Sharing out the kinetic energy in He₄H₂⁹⁺ as a piece of the face-centred cubic lattice

Nuclei 1–6, of charges 2, 2, 1, 2, 1, 2, are fixed at (0,0,1), (0,1,0), (1,1,1), (1,2,2), (2,0,1) and (2,2,1), in units of 1.5/√2. An electron in ℝ³, at distances r₁, …, r₆ from them, has H = −½Δ − 2/r₁ − 2/r₂ − 1/r₃ − 2/r₄ − 1/r₅ − 2/r₆ in atomic units. How well do fragments of fewer than 6 nuclei bound its ground energy E from below?

Bounds are rounded outwards (lower ones down, upper ones up). Gaps, and the percentages of them closed, come from the printed bounds.

The point group C₂ makes the sites within {1,6} and {2,4} equivalent. The distances are
site | to 1 | to 2 | to 3 | to 4 | to 5 | to 6
1 | 0 | 1.5 | 1.5 | 2.60 | 2.12 | 3
2 | 1.5 | 0 | 1.5 | 2.60 | 2.60 | 2.60
3 | 1.5 | 1.5 | 0 | 1.5 | 1.5 | 1.5
5 | 2.12 | 2.60 | 1.5 | 2.60 | 0 | 2.12

If H is an average of Hamiltonians with charges on fewer sites, E is at least the average of their ground energies, since H's ground state is a trial state for each of these fragments. If each fragment's weight is shared among its images under C₂, it's enough to match the total charges 4 on {1,6}, 4 on {2,4}, 1 on {3} and 1 on {5}. Single atoms do best with charge 10 each and the weights 2/5, 2/5, 1/10 and 1/10, which gives E ≥ −50. For more sites, a search with linear programs picks weights, and charges in steps of 0.5. Beyond pairs it skips some sets of sites, favouring the most spread out. Pairs are certified in spheroidal coordinates, larger fragments by Birman–Schwinger.

With nearest-neighbour pairs:
−½Δ − 5/r₁ − 5/r₂ (sites 1.5 apart) ≥ −15.93, weight 4/5
−½Δ − 5/r₃ − 5/r₅ (sites 1.5 apart) ≥ −15.93, weight 1/5
The charges add up: (4/5)(5) = 4 on {1,6}; (4/5)(5) = 4 on {2,4}; (1/5)(5) = 1 on {3}; (1/5)(5) = 1 on {5}. So E ≥ −(4/5)(15.93) − (1/5)(15.93) ≥ −15.93.

With all pairs:
−½Δ − 5/r₁ − 5/r₆ (sites 3 apart) ≥ −14.17, weight 2/5
−½Δ − 5/r₂ − 5/r₃ (sites 1.5 apart) ≥ −15.93, weight 1/5
−½Δ − 5/r₂ − 5/r₄ (sites 2.60 apart) ≥ −14.43, weight 1/5
−½Δ − 5/r₂ − 5/r₅ (sites 2.60 apart) ≥ −14.43, weight 1/5
The charges add up: (2/5)(10) = 4 on {1,6}; (1/5)(5) + (1/5)(10) + (1/5)(5) = 4 on {2,4}; (1/5)(5) = 1 on {3}; (1/5)(5) = 1 on {5}. So E ≥ −(2/5)(14.17) − (1/5)(15.93) − (1/5)(14.43) − (1/5)(14.43) ≥ −14.63.

With triples:
−½Δ − 3.5/r₁ − 3.5/r₂ − 3.5/r₆ (sites 1.5, 3, 2.60 apart) ≥ −10.11, weight 8/21
−½Δ − 3.5/r₁ − 3.5/r₃ − 3.5/r₆ (sites 1.5, 3, 1.5 apart) ≥ −10.88, weight 4/21
−½Δ − 3.5/r₂ − 3.5/r₃ − 3.5/r₄ (sites 1.5, 2.60, 1.5 apart) ≥ −10.92, weight 2/21
−½Δ − 3/r₂ − 3/r₄ − 3/r₅ (sites 2.60, 2.60, 2.60 apart) ≥ −6.92, weight 1/3
The charges add up: (8/21)(7) + (4/21)(7) = 4 on {1,6}; (8/21)(3.5) + (2/21)(7) + (1/3)(6) = 4 on {2,4}; (4/21)(3.5) + (2/21)(3.5) = 1 on {3}; (1/3)(3) = 1 on {5}. So E ≥ −(8/21)(10.11) − (4/21)(10.88) − (2/21)(10.92) − (1/3)(6.92) ≥ −9.28.

With quadruples:
−½Δ − 2.5/r₁ − 2.5/r₂ − 2.5/r₄ − 2.5/r₆ (sites 1.5, 2.60, 3, 2.60, 2.60, 1.5 apart) ≥ −7.15, weight 5/9
−½Δ − 3/r₁ − 2.5/r₃ − 2.5/r₅ − 3/r₆ (sites 1.5, 2.12, 3, 1.5, 1.5, 2.12 apart) ≥ −9.09, weight 11/54
−½Δ − 2.5/r₂ − 2/r₃ − 2.5/r₄ − 2/r₅ (sites 1.5, 2.60, 2.60, 1.5, 1.5, 2.60 apart) ≥ −6.88, weight 2/9
−½Δ − 3/r₂ − 2.5/r₃ − 3/r₄ − 2.5/r₅ ≥ −9.01, weight 1/54
The charges add up: (5/9)(5) + (11/54)(6) = 4 on {1,6}; (5/9)(5) + (2/9)(5) + (1/54)(6) = 4 on {2,4}; (11/54)(2.5) + (2/9)(2) + (1/54)(2.5) = 1 on {3}; (11/54)(2.5) + (2/9)(2) + (1/54)(2.5) = 1 on {5}. So E ≥ −(5/9)(7.15) − (11/54)(9.09) − (2/9)(6.88) − (1/54)(9.01) ≥ −7.52.

All 6 nuclei together, with 10 Sturmian shells each, give −6.702 ≤ E ≤ −6.644 in 1.8 s. Gaps are measured from −6.644.
fragments | site sets tried | lower | gap/(−E) | previous gap closed | added time
atoms | 4 | −50 | 653% | – | –
nearest-neighbour pairs | 4 | −15.93 | 140% | 79% | 0.2 s
all pairs | 9 | −14.63 | 120% | 14% | 0.3 s
triples | 8 | −9.28 | 40% | 67% | 9.2 s
quadruples | 6 | −7.52 | 13% | 67% | 21 s

By weight, the chosen pairs are 2.54 apart, against 2.05 over all 15 pairs. Searching again without one pair and its equivalents takes −14.63 to −14.73 for {1,6}, −14.68 for {2,4}, −14.63 for {2,3} and −14.63 for {2,5}. The pair bound lets each fragment choose its own state, with these uncertified moments:
state | ⟨−½Δ⟩ | ⟨1/r⟩ at 1,6 | ⟨1/r⟩ at 2,4 | ⟨1/r⟩ at 3 | ⟨1/r⟩ at 5
{1,6}, charges 5, 5 | 12.5 | 2.67 | – | – | –
{2,3}, charges 5, 5 | 12.0 | – | 2.80 | 2.80 | –
{2,4}, charges 5, 5 | 12.5 | – | 2.69 | – | –
{2,5}, charges 5, 5 | 12.5 | – | 2.69 | – | 2.69
all 6 | 1.4 | 0.792 | 0.827 | 1.09 | 0.519
On average they pay 12.4 of kinetic energy for 27.0 of attraction, where the real state pays 1.4 for 8.0.

The nuclei repel by at least 20.71, so the −15.93 from nearest-neighbour pairs, unlike the atoms' bound, puts this geometry above −2, the energy of He⁺ and 5 distant bare nuclei.